Relaxation rate of a birth–death process with pairwise autocatalysis

A count n = 0, 1, 2, … rises by one at rate b(n) = 12 + 0.5n + 0.1n(n − 1) (inflow + division + pairwise autocatalysis) and falls by one at rate d(n) = 6n/(n + 2) + 0.5n(n + 2) (Michaelis–Menten removal + recombination with an excess partner). Bound the generator's gap Δ, with no cut-off on n.

Bounds are rounded outwards (lower ones down, upper ones up), and the constant B in Hardy's inequality is rounded up. Percentages come from the printed bounds.

For any observable f, the differences f(n+1) − f(n) decay under a tridiagonal matrix whose row n is −d(n), a(n) = b(n) + d(n+1), −b(n+1). Constants drop out, so its lowest level is Δ. A positive trial vector with successive ratios v(n) gives Chen's Barta-type bound Δ ≥ inf κ(n), κ = a(n) − d(n)/v(n−1) − b(n+1)v(n).
With v = 1, κ = (4n³ + 25n² + 49n + 90)/[5(n + 2)(n + 3)], and runs 3, 2.8, 3.2, 3.8, 157/35, 73/14, …. Its least value is at n = 1, so Δ ≥ 14/5.

From π(n+1)/π(n) = b(n)/d(n+1), the equilibrium π runs 0.030, 0.102, 0.183, 0.217, 0.191, 0.134, 0.077, 0.038, 0.017, 0.0067, 0.0024, …, with median 3. Hardy's inequality gives Δ ≥ 1/(4B), where B is the largest product of a tail's probability and the resistance Σ1/(πb) between it and the median. From the unrounded π, the largest on each side are 0.132 × 1.20 for n ≤ 1 and 0.277 × 0.670 for n ≥ 5. So Δ ≥ 1/(4 × 0.186) ≥ 1.34.

To force κ ≥ x, take p(n) = b(n+1)v(n) from the pivots p(n) = a(n) − x − b(n)d(n)/p(n−1):
n | b | d | a | p at x = 4.1, rounded down | at 4.2, up
0 | 12 | 0 | 15.5 | 11.4 | 11.3
1 | 12.5 | 3.5 | 19.5 | 11.56 | 11.43
2 | 13.2 | 7 | 24.3 | 12.2 | 12.02
3 | 14.1 | 11.1 | 30.1 | 13.17 | 12.88
4 | 15.2 | 16 | 2589/70 | 14.41 | 13.91
5 | 16.5 | 305/14 | 45 | 15.95 | 14.96
6 | 18 | 28.5 | 325/6 | 17.9 | 15.68
7 | 19.7 | 217/6 | 64.5 | 20.59 | 14.87
8 | 21.6 | 44.8 | 8361/110 | 24.91 | 6.734
9 | 23.7 | 1197/22 | 88.7 | – | −106.9
As p(8) ≥ b(9), continue with v = 1. Then κ(9 + j) − 4.1 ≥ (8j³ + 225j² + 1999j + 5532)/[10(j + 11)(j + 12)] ≥ 0, so Δ ≥ 4.1. The pivot −106.9 shows that a finite block has a level at or below 4.2, so Δ ≤ 4.2.

The same two tests, with x optimized:
pivots kept | tail v | Δ ≥ | Δ ≤ | width over the best upper bound | seconds
2 | 1 | 2.84 | 10.6 | 188% | 0.1
5 | 1 | 3.65 | 5.48 | 44% | 0.1
7 | 1 | 4.01 | 4.52 | 12% | 0.1
9 | 1 | 4.114 | 4.214 | 2.4% | 0.1
11 | 1 | 4.1323 | 4.147 | 0.36% | 0.1
14 | 1 | 4.13456 | 4.13502 | 0.011% | 0.1
16 | 1 | 4.13462 | 4.13466 | <0.001% | 0.1

So 4.13462 ≤ Δ ≤ 4.13466, a width of under 0.001% of the upper bound. Hardy reaches 32% of that bound, and v = 1 reaches 68%. The test function n has ⟨b⟩/Var n ≈ 15.0/3.50, about 1.04 times that bound (uncertified).